Freezing one spin at a time: a lower bound for a C₁₂H₁₀ hydrocarbon with one pentagon and one hexagon in the Hubbard model

The molecule is C₁₂H₁₀, with the SMILES C=C1C(=C)c2ccccc2C1=C. Its 12 carbons, numbered in that order, have one π orbital each, and the 13 bonds are 1–2–3–4, 5–6–…–12, 2–11, 3–5 and 5–10. The Hamiltonian is H = −t Σ hᵢⱼ + U Σ nᵢ↑nᵢ↓, where hᵢⱼ = Σσ (c†ᵢσ cⱼσ + h.c.) hops along a bond. Here t = 1 and U = 4, so energies are in units of t.

We bound E₀, the lowest energy of this finite lattice model with 12 π electrons, from below using only 12×12 matrices.

Bounds are rounded outwards (lower ones down, upper ones up), unless marked “about”. Gaps and percentages come from the printed numbers.

The Hückel levels are −2.470, −1.741, −1.414, −1, −0.802, −0.419, 0.529, 0.555, 1, 1.414, 2.101 and 2.247, so 12 free electrons close a shell below a gap of 0.948. Minimizing the one-body part and the interaction separately gives about −15.69. From above, the best determinant found, which breaks spin symmetry with |n↑ − n↓| up to 0.88, gives −5.672 and a Lanczos vector of spin 0 over 853,776 determinants gives E₀ ≤ −7.300, a correlation energy of 1.628.

Every multiplet has a state with six electrons of each spin. Write H = H↑ + H↓, where H↑ has the up spins' one-body terms and half of the interaction. The down electrons don't move in H↑ (a Falicov–Kimball model), so its minimum is found by freezing them on six atoms, raising those by 2, and filling the lowest six levels. H↓ has the same minimum. There are 924 patterns, in 472 symmetry classes, and all were bounded in interval arithmetic in 0.04 s. These are the lowest eight and the highest two. A bond is cut if just one of its ends holds a frozen electron.

frozen on | equivalent patterns | bonds cut | moving electrons there | energy ≥
{1, 4, 5, 7, 9, 11} | 2 | 12 | 1.11 | −4.0949
{2, 4, 5, 7, 9, 12} | 2 | 12 | 1.11 | −4.0909
{2, 4, 5, 7, 9, 11} | 2 | 12 | 1.10 | −4.0662
{1, 3, 5, 7, 9, 11} | 2 | 12 | 1.10 | −4.0621
{1, 3, 6, 7, 9, 11} | 2 | 11 | 1.15 | −3.9101
{2, 4, 5, 7, 10, 12} | 2 | 11 | 1.16 | −3.9000
{1, 4, 6, 8, 10, 11} | 2 | 10 | 1.20 | −3.8738
{2, 4, 5, 6, 8, 12} | 2 | 10 | 1.23 | −3.8284
{1, 2, 3, 4, 11, 12} | 1 | 2 | 1.58 | −2.7675
{5, 6, 7, 8, 9, 10} | 1 | 2 | 1.54 | −2.6801

With {1, 4, 5, 7, 9, 11} frozen, the filled levels are −1.813, −1.121, −0.732, −0.414, −0.247 and 0.233, and the next is 2.123. No pattern cuts more than its 12 bonds. Before rounding, the filled levels add up to the table's first energy, so E₀ ≥ 2×(−4.0949) = −8.1898. That closes 89% of the distance from −15.69 to the upper bound and leaves 55% of the correlation energy.

Nothing yet makes the frozen and the moving electrons share one density, as the two spins do at Sᶻ = 0 in any multiplet. Adding Σ wᵢ(nᵢ↑ − nᵢ↓) to H↑ and subtracting it from H↓ leaves H unchanged, and keeps the halves mirror images. A moving electron now pays wᵢ and a frozen one −wᵢ. The table gives mean densities per spin and atom for the pattern above, each rounded on its own, and tuned values of w, with w₁ = 0.

equivalent atoms | frozen | moving | trial state | w
1 | 1 | 0.14 | 0.50 | 0
2 | 0 | 0.79 | 0.50 | 0.01
3, 11 | 1/2 | 0.51 | 0.50 | 0.12
4, 12 | 1/2 | 0.52 | 0.50 | 0.1
5, 10 | 1/2 | 0.51 | 0.50 | 0.17
6, 9 | 1/2 | 0.50 | 0.50 | 0.15
7, 8 | 1/2 | 0.50 | 0.50 | 0.15

lowest patterns now | bonds cut | filled levels' sum ≥ | Σw over the pattern | energy ≥
{2, 4, 5, 7, 9, 11} | 12 | −3.3815 | 0.7 | −4.0815
{1, 4, 5, 7, 9, 11} | 12 | −3.3884 | 0.69 | −4.0784
{1, 3, 5, 7, 9, 11} | 12 | −3.3677 | 0.71 | −4.0777
{2, 4, 5, 7, 9, 12} | 12 | −3.3975 | 0.68 | −4.0775
{2, 4, 5, 7, 10, 12} | 11 | −3.2127 | 0.7 | −3.9127
{1, 3, 6, 7, 9, 11} | 11 | −3.2086 | 0.69 | −3.8986

So E₀ ≥ 2×(−4.0815) = −8.1630, and the gap shrinks by 3%, to 53% of the correlation energy. For other U and electron numbers N the same steps give:

U | N | a lowest pattern at w = 0 | bonds cut | E₀ ≥ | with tuned w | E₀ ≤ (determinant)
−4 | 12 | {2, 4, 5, 7, 9, 11} | 12 | −32.190 | −32.163 | −29.700
0.5 | 12 | {1, 4, 5, 7, 9, 11} | 12 | −14.283 | −14.283 | −14.191
2 | 12 | {1, 4, 5, 7, 9, 11} | 12 | −11.009 | −10.994 | −9.727
8 | 12 | {1, 4, 5, 7, 9, 11} | 12 | −5.187 | −5.185 | −2.957
16 | 12 | {1, 4, 5, 7, 9, 11} | 12 | −2.870 | −2.870 | −1.494
4 | 10 | {1, 4, 6, 8, 12} | 7 | −10.737 | −9.862 | −7.507
4 | 14 | {3, 5, 6, 7, 8, 9, 11} | 7 | −2.390 | −1.933 | 0.363